Boundary terms in a cluster bound for the Kondo lattice model on a chain with triangles, four-rings and three sites per cell at n = 1

Spin-½ electrons move on an infinite one-dimensional lattice with sites A, B and C in each cell. Each site i also has a localized spin ½, labelled i′. Each cell's bonds, with the far end's cell offset in brackets, are of four types:
  α: A–B
  β: A–C, C–A(1)
  γ: A–A(1)
  δ: B–B(1)
Coordination numbers are 5 for A, 3 for B, and 2 for C.

  H = −Σ_bonds t T_ij + Σ_sites J_K S_i·S_i′,

with T_ij = Σ_σ (c†_iσ c_jσ + h.c.), n_i = n_i↑ + n_i↓ and S_i the spin at i. Here t = 1 and J_K = 0.5. There is n = 1 electron per site, and e is the ground-state energy per site.

Take the clusters I = A0 B0 C0 A1 and II = A0 B0 A1 B1, with sites numbered 1 to 4 in that order. Sites are named by position, so B1 is site B of cell 1. Which equalities between the means of equivalent operators raise their lower bound on e most, starting from equal weights?

Bounds are rounded outwards (lower ones down, upper ones up). Gaps and percentages come from the printed numbers.

Averaging a ground state over the lattice's symmetries keeps its energy and gives equivalent terms equal means. So if a cluster operator h has the same total coefficient, for each type of term, as one cell of H − μ Σ n_i, then 3e − 3μ = ⟨h⟩, which is at least the lowest level λ of h over all sectors of particle number and Sᶻ. Each bound has its own best μ, and a cluster's means refer to a mixture of the lowest states of h with the right density. Cluster I has the bonds α 12, β 13 34, γ 14. Cluster II has the bonds α 12 34, γ 13, δ 24. Equal weights on all their symmetric copies give
  h on I = −0.5 T_12 − (T_13 + T_34) − (2/3) T_14 + (1/6)(S_1·S_1′ + S_4·S_4′) + 0.25 S_2·S_2′ + 0.5 S_3·S_3′ − μ[(1/3)(n_1 + n_4) + 0.5 n_2 + n_3],
  h on II = −0.25(T_12 + T_34) − (1/3) T_13 − T_24 + (1/12)(S_1·S_1′ + S_3·S_3′) + 0.125(S_2·S_2′ + S_4·S_4′) − μ[(1/6)(n_1 + n_3) + 0.25(n_2 + n_4)],
and, adding the two λ, e ≥ −2.2168 at μ ≈ 0.06. The largest sector has 346 states. Some of the means that should agree are (uncertified)
  S_1·S_1′ in I −0.038, S_4·S_4′ in I −0.052, S_1·S_1′ in II −0.070;
  S_2·S_2′ in I −0.049, S_2·S_2′ in II −0.028;
  T_12 in I 1.293, T_12 in II 0.006;
  T_13 in I 1.136, T_34 in I 1.543;
  T_14 in I 0.892, T_13 in II 1.977;
  n_1 in I 0.783, n_4 in I 0.742, n_1 in II 1.000;
  n_2 in I 1.632, n_2 in II 1.000.

Upper bounds come from trial states. Uncorrelated sites, filled at random so as to minimize just the on-site terms, have energy −0.375. A Fermi sea among frozen local spins (hardly any net spin) gives e ≤ −1.5311. Matrix-product states of bond dimension 16, 40 and 100 give e ≤ −1.4604, −1.5275 and −1.5377. A gap is the distance from a lower bound to −1.5377, relative to the energy −0.375 + 1.5377 = 1.1627 gained over the uncorrelated sites.

If operators F and G are equivalent in the lattice, a multiple of F − G may be added to h, and the best one forces ⟨F⟩ = ⟨G⟩. Below, operators are averaged over the permutations generated by (1 3)(2 4) in II. We write Y_ij = Σ_σ (c†_iσ c_jσ + h.c.)(n_i,−σ − n_j,−σ)² and S_ij = ½ c†_i σ c_j + h.c. (σ being the Pauli matrices). For the five types of operator whose means disagree most, among simple ones on up to three orbitals, imposing just the most violated relation gives
  Y_13 in II − Y_14 in I, with mean 1.467: e ≥ −2.1623;
  T_12 in I − T_12 in II, with mean 1.287: e ≥ −2.0986;
  n_2 S_1′·S_2′ in II − n_2 S_1′·S_2′ in I, with mean 1.119: e ≥ −2.2158;
  n_4 T_12 in I − n_1 T_34 in II, with mean 1.107: e ≥ −2.1473;
  T_13 in II − T_14 in I, with mean 1.085: e ≥ −2.1546.
Each step below makes such trials and keeps the best, reoptimizing all coefficients. An arrow is a translation, and ~ another symmetry.
step | F | G | their sites | ⟨F⟩, ⟨G⟩ before | both after | lower bound | its rise as a share of the starting gap
1 | T_12 in I | T_12 in II | A0 B0 → A0 B0 | 1.293, 0.006 | 0.193 | −2.0986 | 17%
2 | n_1 n_3 in II | n_1 n_4 in I | A0 A1 → A0 A1 | 0.907, 0.169 | 0.209 | −2.0673 | 4.6%
3 | n_2 in I | n_2 in II | B0 → B0 | 1.983, 0.984 | 1.077 | −1.9800 | 13%
4 | S_2·S_2′ in II | S_2·S_2′ in I | B0 → B0 | −0.064, −0.692 | −0.134 | −1.9324 | 7.0%
5 | T_13 in II | T_14 in I | A0 A1 → A0 A1 | 1.615, 0.549 | 0.817 | −1.9217 | 1.6%
6 | n_1 n_4 in II | n_2 n_4 in I | A0 B1 ~ B0 A1 | 1.178, 0.692 | 1.039 | −1.9150 | 1.0%
7 | S_4′·S_14 in I | S_1′·S_13 in II | A1 A0 ~ A0 A1 | 0.121, −0.290 | 0.030 | −1.9101 | 0.7%
8 | S_1′·S_2 in II | S_1′·S_2 in I | A0 B0 → A0 B0 | −0.014, −0.407 | −0.017 | −1.9096 | 0.1%
9 | n_1 in II | n_1 in I | A0 → A0 | 0.947, 0.670 | 0.856 | −1.9040 | 0.8%

At step 3 the largest mismatch, 1.091 between n_2 S_2′·S_3′ in II and n_2 S_2′·S_4′ in I, would have gained 0.0002, against 0.0873 for the one kept. Steps 2, 6, 7 and 8 bring in operators that h did not contain. Rounded to three decimals, the final certificate, at μ = 1.029, adds to h
  0.467(T_12 in I − T_12 in II) + 0.198(n_1 n_3 in II − n_1 n_4 in I) + 0.564(n_2 in I − n_2 in II) + 0.25(S_2·S_2′ in II − S_2·S_2′ in I) + 0.062(T_13 in II − T_14 in I) + 0.069(n_1 n_4 in II − n_2 n_4 in I) + 0.069(S_4′·S_14 in I − S_1′·S_13 in II) + 0.014(S_1′·S_2 in II − S_1′·S_2 in I) + 0.131(n_1 in II − n_1 in I).
With 0, 1, 2, … electrons the lowest levels are about 0.00, −2.70, −5.043, −5.043, −5.043, −5.035, −5.042, −5.031, −4.66 on I; 0.00, −1.83, −3.44, −3.67, −3.756, −3.756, −3.62, −2.66, −1.51 on II. The proved minima give e ≥ [−5.0435 − 3.7561 + 1.029 × 3]/3 = −1.9042. A separate certificate, not shown, has less rounded coefficients, and its own minima over all particle numbers give −1.9040.

Optimizing the weights of H's terms imposes 9 relations and gives −1.9045. Whole families (on any orbitals, primed or not), with d_i = n_i↑ n_i↓, P_ij = c†_i↑ c†_i↓ c_j↓ c_j↑ + h.c., X_ij = Σ_σ (c†_iσ c_jσ + h.c.) n_i,−σ and R_kij = c†_k↑ c†_k↓ (c_i↓ c_j↑ + c_j↓ c_i↑) + h.c., add to that:
family | more relations | lower bound | share of that gap closed
+ n_k S_i·S_j | 41 | −1.8865 | 4.9%
+ S_k·S_ij | 16 | −1.8866 | 4.9%
+ d_k S_i·S_j | 41 | −1.8901 | 3.9%
+ S_i·S_j | 16 | −1.8920 | 3.4%
+ X_ij | 8 | −1.8954 | 2.5%
+ d_k T_ij | 4 | −1.8986 | 1.6%
+ d_i | 3 | −1.8987 | 1.6%
+ n_i d_j | 8 | −1.8989 | 1.5%
+ n_k T_ij | 4 | −1.9000 | 1.2%
+ R_kij | 4 | −1.9018 | 0.7%
+ Y_ij | 4 | −1.9023 | 0.6%
+ T_ij | 1 | −1.9029 | 0.4%
+ d_i d_j | 4 | −1.9031 | 0.4%
+ n_i n_j | 4 | −1.9038 | 0.2%
+ P_ij | 4 | −1.9039 | 0.2%
+ n_k n_i n_j | 1 | −1.9041 | 0.1%
+ the families on up to two orbitals together | 52 | −1.8876 | 4.6%
The first eight families' largest mismatches at the optimized weights are n_2 S_2′·S_4 in I 0.022 against n_2 S_2′·S_3 in II −0.465; S_2′·S_23 in II 0.545 against S_2′·S_24 in I −0.063; d_2 S_1′·S_2′ in II 0.037 against d_2 S_1′·S_2′ in I −0.121; S_2′·S_4 in I 0.021 against S_1·S_4′ in II −0.413; X_23 in II 0.014 against X_24 in I −0.437; d_2 T_14 in I 0.339 against d_2 T_13 in II 0.227; d_4 in I 0.153 against d_1 in II 0.067; n_2 d_4 in I 0.147 against n_2 d_3 in II 0.056.

The gap 0.3499 of the bound −1.8876 splits among the terms of H by the difference of their uncertified means:
term | coefficient per site | mean in the bound | in the best trial state | part of the gap
S_i·S_i′ on A | 1/6 | −0.1865 | −0.0390 | 0.025
S_i·S_i′ on B | 1/6 | −0.1424 | −0.1062 | 0.006
S_i·S_i′ on C | 1/6 | −0.1300 | −0.0684 | 0.010
T_ij on α bonds | −1/3 | 0.7096 | 0.5526 | 0.052
T_ij on β bonds | −2/3 | 1.2608 | 1.1019 | 0.106
T_ij on γ bonds | −1/3 | 0.7537 | 0.6302 | 0.041
T_ij on δ bonds | −1/3 | 1.4482 | 1.1197 | 0.110

Result: −1.8865 ≤ e ≤ −1.5377, a gap of 30%. The lower bound comes from adding the family n_k S_i·S_j, by a separate certificate that is not shown.